The best order of 8 unequal parallel dipoles on a ring

8 classical particles move on a circle of radius 1: 5 of kind A (moment q = 1), 1 of kind B (moment q = 4) and 2 of kind C (moment q = 6). A pair at chord distance r adds qq′/r³. Find the order in the ground state, and enclose its energy E₀.

Bounds, including the cost of other orders, are rounded outwards (lower ones down, upper ones up), and the closest rival's energy down and its slack up. Percentages come from the printed bounds.

Clusters first. Each pair is best off diametrically opposite, which gives AA 10 × 0.125, AB 5 × 0.5, AC 10 × 0.75, BC 2 × 3, CC 1 × 4.5. So E₀ ≥ 21.75. The sum of a triple's three such pair energies has the minimum (certified as below) AAA 0.577 (×10), AAB 1.616 (×10), AAC 2.255 (×20), ABC 5.805 (×10), ACC 7.991 (×5), BCC 16.035 (×1). Each pair lies in 6 triples, and dividing the total by 6 gives E₀ ≥ 30.17. The 70 clusters of 4, divided by 15, give 39.91. The 56 clusters of 5, divided by 20, give 51.83.

In a fixed cyclic order a pair's angle θ stays between 0 and 2π, and with r = 2 sin(θ/2) its energy has a second derivative of at least (3/32)qq′. Under shifts δ with Σqδ = 0, the pairs' Taylor terms ½ × (3/32)qq′(δ − δ′)² add up to (63/64)Σqδ², as Σq = 21. So trial angles with net torques G (per radian) bound their whole order by E ≥ E_trial − Σ (16/63)G²/q. Take AABACAAC at 0, 32.9, 78.2, 124.5, 175.7, 226.2, 259.4, 309.8 degrees. For each later particle, a row gives the distance, the pair energy and the torque on that particle, each calculated from the angles.
A₁ | 0.566, 5.505, 27.965 | 1.261, 1.993, 3.679 | 1.77, 0.18, 0.142 | 1.999, 0.752, 0.042 | 1.84, 0.161, −0.103 | 1.539, 0.274, −0.342 | 0.848, 9.825, −31.463
A₂ | 0.77, 8.755, 31.471 | 1.434, 0.339, 0.495 | 1.896, 0.881, 0.445 | 1.987, 0.128, −0.022 | 1.838, 0.161, −0.104 | 1.327, 2.57, −4.35
B₃ | 0.786, 8.229, 28.868 | 1.504, 7.059, 9.286 | 1.923, 0.563, 0.242 | 2, 0.5, −0.008 | 1.801, 4.111, −2.981
A₄ | 0.864, 9.297, 29.107 | 1.551, 0.268, 0.327 | 1.847, 0.159, 0.099 | 1.998, 0.752, −0.052
C₅ | 0.853, 9.663, 30.731 | 1.334, 2.525, 4.229 | 1.842, 5.763, 3.661
A₆ | 0.571, 5.361, 26.974 | 1.333, 2.533, 4.249
A₇ | 0.852, 9.716, 30.973
particle | G | slack
A₁ | 0.08 | 0.0016
A₂ | 0.03 | 0.00023
B₃ | −0.257 | 0.0042
A₄ | 0.024 | 0.00015
C₅ | 0.259 | 0.0028
A₆ | −0.048 | 0.00059
A₇ | −0.125 | 0.0040
C₈ | 0.037 | 5.8×10⁻⁵
The rows' pair energies sum to 18.69 + 12.834 + 20.462 + 10.476 + 17.951 + 7.894 + 9.716. The minimum for AABACAAC is therefore in [98.009, 98.024].

trial for AABACAAC | lower | upper | gap/E₀
equal spacing | −1201 | 108 | 1300%
equilibrium rounded to 5° | 48 | 99 | 52%
equilibrium rounded to 1° | 94.1 | 98.1 | 4.1%
equilibrium rounded to 0.1° | 98.009 | 98.024 | 0.015%
Measured from the final upper bound, the cluster bounds leave 78%, 69%, 59% and 47%.

The closest rival, AABAACAC, taken at 0, 32.84, 77.98, 123.12, 155.95, 206.14, 257.98, 309.81, has the torques 0.013, −0.022, −0.003, −0.014, 0.023, 0.013, −0.021, 0.012, so it can't go below its energy less its slack, 98.391 − 0.001 = 98.39. Certifying all 12 orders (up to rotation and reflection) at their equilibria, in interval arithmetic, took 0.01 s.
rank | order | spacings, each to the nearest degree | E, at least
1 | AABACAAC | 33, 45, 46, 51, 50, 33, 50, 50 | 98.0230
2 | AABAACAC | 33, 45, 45, 33, 50, 52, 52, 50 | 98.391
3 | AAACABAC | 32, 32, 50, 51, 46, 46, 51, 50 | 98.433
4 | AAABACAC | 32, 32, 45, 46, 51, 52, 52, 50 | 98.926
5 | AAACAABC | 32, 32, 50, 50, 33, 45, 68, 50 | 100.30
6 | AAABCAAC | 32, 32, 45, 68, 50, 33, 50, 50 | 100.42
7 | AAAACABC | 32, 32, 32, 49, 51, 46, 68, 49 | 101.09
8 | AAAABCAC | 32, 32, 32, 45, 68, 52, 51, 49 | 101.58
9 | AAABAACC | 32, 32, 44, 45, 33, 50, 75, 50 | 101.71
10 | AAAABACC | 32, 31, 32, 44, 46, 51, 75, 49 | 102.49
11 | AAAAACBC | 32, 31, 31, 32, 49, 68, 68, 49 | 104.10
12 | AAAAABCC | 32, 31, 31, 31, 44, 68, 75, 49 | 105.37
The first equilibrium's energy is at most 98.0231. So 98.0230 ≤ E₀ ≤ 98.0231, and the ground state is AABACAAC. Any inequivalent order costs at least 0.36 more, about 0.37% of E₀.